The Neumann gap of a decomino

· A B · ·
· C D E F
· G H · ·
I J · · ·

With ∂ψ/∂n = 0 on the boundary of these 10 unit squares, the continuum −∇² has λ₁ = 0. Bound λ₂. Where is its eigenfunction steepest?

Bounds are rounded outwards (lower ones down, upper ones up). Widths come from the printed bounds.

Let m be the mean of ψ on a square. Over adjacent pairs, Σ(m − m′)² ≤ ∫|∇ψ|², and the variance within the squares is at most ∫|∇ψ|²/π². Adding the variances between and within them gives 1/λ₂ ≤ 1/a + 1/π², where a is the gap of the squares' graph Laplacian.

Dropping BD and GH leaves a tree. Join every pair of squares by its path. By Cauchy–Schwarz, 10/a is at most the largest total length of the paths through one link.

link | smaller side | sizes | each side's summed distances to it | total length
CD | DEFH | 4, 6 | 4, 9 | 4×6 + 6×4 + 4×9 = 84
CG | GIJ | 3, 7 | 3, 11 | 3×7 + 7×3 + 3×11 = 75
GJ | IJ | 2, 8 | 1, 18 | 2×8 + 8×1 + 2×18 = 60
DE | EF | 2, 8 | 1, 16 | 2×8 + 8×1 + 2×16 = 56
AC | AB | 2, 8 | 1, 14 | 2×8 + 8×1 + 2×14 = 52
IJ | I | 1, 9 | 0, 26 | 9 + 26 = 35
EF | F | 1, 9 | 0, 24 | 9 + 24 = 33
AB | B | 1, 9 | 0, 22 | 9 + 22 = 31
DH | H | 1, 9 | 0, 18 | 9 + 18 = 27

So a ≥ 5/42 and λ₂ ≥ 0.117. The full Laplacian has the diagonal (2, 2, 3, 4, 2, 1, 3, 2, 1, 2). With 0.269 taken off it, the pivots are 1.73, 1.15, 1.86, 1.66, 1.13, −0.156, 2.78, 2.61, 0.731, 0.00032. Only F's is negative, so a > 0.269 and λ₂ ≥ 0.261. From above, try a bilinear ψ with these corner values:

  ·  −5  −6  −6   ·   ·
  ·  −2  −4  −8 −17 −21
  ·   4   2  −5 −17 −21
 22  16   9   2   ·   ·
 21  19  17   ·   ·   ·

Summed from A to J, ∫|∇ψ|² = (52 + 40 + 240 + 312 + 684 + 96 + 688 + 588 + 118 + 328)/6 = 1573/3, ∫ψ² = (676 + 1312 + 120 + 660 + 5310 + 13044 + 2500 + 438 + 13744 + 8530)/36 = 23167/18 and ∫ψ = −1/4. Without its mean, ψ gives λ₂ ≤ 0.408. On triangles of diameter h, Crouzeix–Raviart elements with Liu's correction, and conforming linear ones, give these lower and upper bounds:

h | edges | lower | upper | width/upper | time
1 | 69 | 0.308 | 0.407 | 24% | 5 ms
1/2 | 258 | 0.331 | 0.370 | 11% | 9 ms
1/4 | 996 | 0.341 | 0.357 | 4.5% | 20 ms
1/8 | 3912 | 0.3458 | 0.3516 | 1.6% | 0.1 s (also bounding λ₃ to λ₆)

As the last mesh also gives λ₃ ≥ 0.616, the level is simple. An accurate trial state spends these percentages of its kinetic energy in each square, uncertified:

 ·  1  1  ·  ·
 ·  8 13 19  3
 · 23 14  ·  ·
 5 13  ·  ·  ·

E, G and H take 56% of it, on 30% of the area.